Five particles with a power-law potential: the lowest level of each permutation symmetry

Five particles of equal mass move in the three-dimensional continuum at zero total momentum, with H = Σpᵢ²/2m + Σv(rᵢⱼ) over 10 pairs and v(r) = r^(5/2). Units are ħ = m = 1. Functions of their positions are sorted by Young diagrams, from the symmetric [5] to the antisymmetric [1,1,1,1,1]. Bound the bottom E of the spectrum for each diagram. Which orderings follow?

Bounds and ranges are rounded outwards (lower ends down, upper ends up). Gaps come from the printed numbers.

Pairs. At zero total momentum H is the sum over pairs of ap² + v with a = 2/5 (Hall–Post), so an even pair is above that operator's lowest even level, and an odd pair above its lowest odd one. These are at least 1.948 and 3.389. On average, even pairs outnumber odd ones by the diagram's content, Σ(column − row).
Stars. H is also half the sum, over each choice of a central particle, of the others moving independently around it in ap² + v with a = 1/4 (Lévy-Leblond). They must fill its levels as if each column of the diagram were one kind of fermion. Let Fₙ be the sum of the lowest n states; labels such as 1p count the levels within a partial wave. A column of length n then contributes [(5 − n)Fₙ + nFₙ₋₁]/2. The lowest states are at or above 1.500 (1s) and 2.610 (1p ×3).
diagram | content | even, odd pairs | pairs: E ≥
[5] | 10 | 10, 0 | 19.48
[4,1] | 5 | 7.5, 2.5 | 23.08
[3,2] | 2 | 6, 4 | 25.24
[3,1,1] | 0 | 5, 5 | 26.68
[2,2,1] | −2 | 4, 6 | 28.12
[2,1,1,1] | −5 | 2.5, 7.5 | 30.28
[1,1,1,1,1] | −10 | 0, 10 | 33.89
Stars beat pairs for none of these; for [1,1,1,1,1] they give 2.5 F₄ ≥ 23.32.

Upper bounds come from one determinant for each column, a product that has exactly that symmetry because the columns fill nested sets of oscillator orbitals, the lowest being exp(−r²/2s), filled in the order x, y, z, xx, xy, xz, yy, …. With Q quanta, their internal kinetic energy is (Q + 6)/2s, and their potential energy is a sum of Talmi integrals Iₖ, the means of v in the densities r²ᵏ exp(−r²/2s). As v is convex in r², any tangent α + λr² lies below it, and that solvable problem bounds E from the same side (envelope theory). The gap to the best lower bound is relative to the trial state's kinetic energy.
diagram | Q | ⟨V⟩ | s | E ≤ | envelope: E ≥ | gap
[5] | 0 | 10I₀ | 0.277 | 19.51 | 18.74 | 0.28%
[4,1] | 1 | (15/2)I₀ + (5/2)I₁ | 0.273 | 23.12 | 22.24 | 0.31%
[3,2] | 2 | (23/4)I₀ + (7/2)I₁ + (3/4)I₂ | 0.269 | 26.77 | 25.80 | 6.5%
[3,1,1] | 2 | 5I₀ + 5I₁ | 0.269 | 26.72 | 25.80 | 0.27%
[2,2,1] | 3 | (7/2)I₀ + (11/2)I₁ + I₂ | 0.267 | 30.39 | 29.41 | 5.8%
[2,1,1,1] | 3 | (5/2)I₀ + (15/2)I₁ | 0.267 | 30.32 | 29.41 | 0.24%
[1,1,1,1,1] | 5 | (81/8)I₁ − (11/4)I₂ + (21/8)I₃ | 0.262 | 37.82 | 36.76 | 5.0%

What follows. The bounds order 19 of the 21 pairs of diagrams, through chains of these steps: [5] is below [4,1]; [4,1] is below [3,2] and [3,1,1]; [3,2] and [3,1,1] are below [2,2,1] and [2,1,1,1]; [2,2,1] and [2,1,1,1] are below [1,1,1,1,1]. The step from [5] to [4,1] costs between 3.570 and 3.640.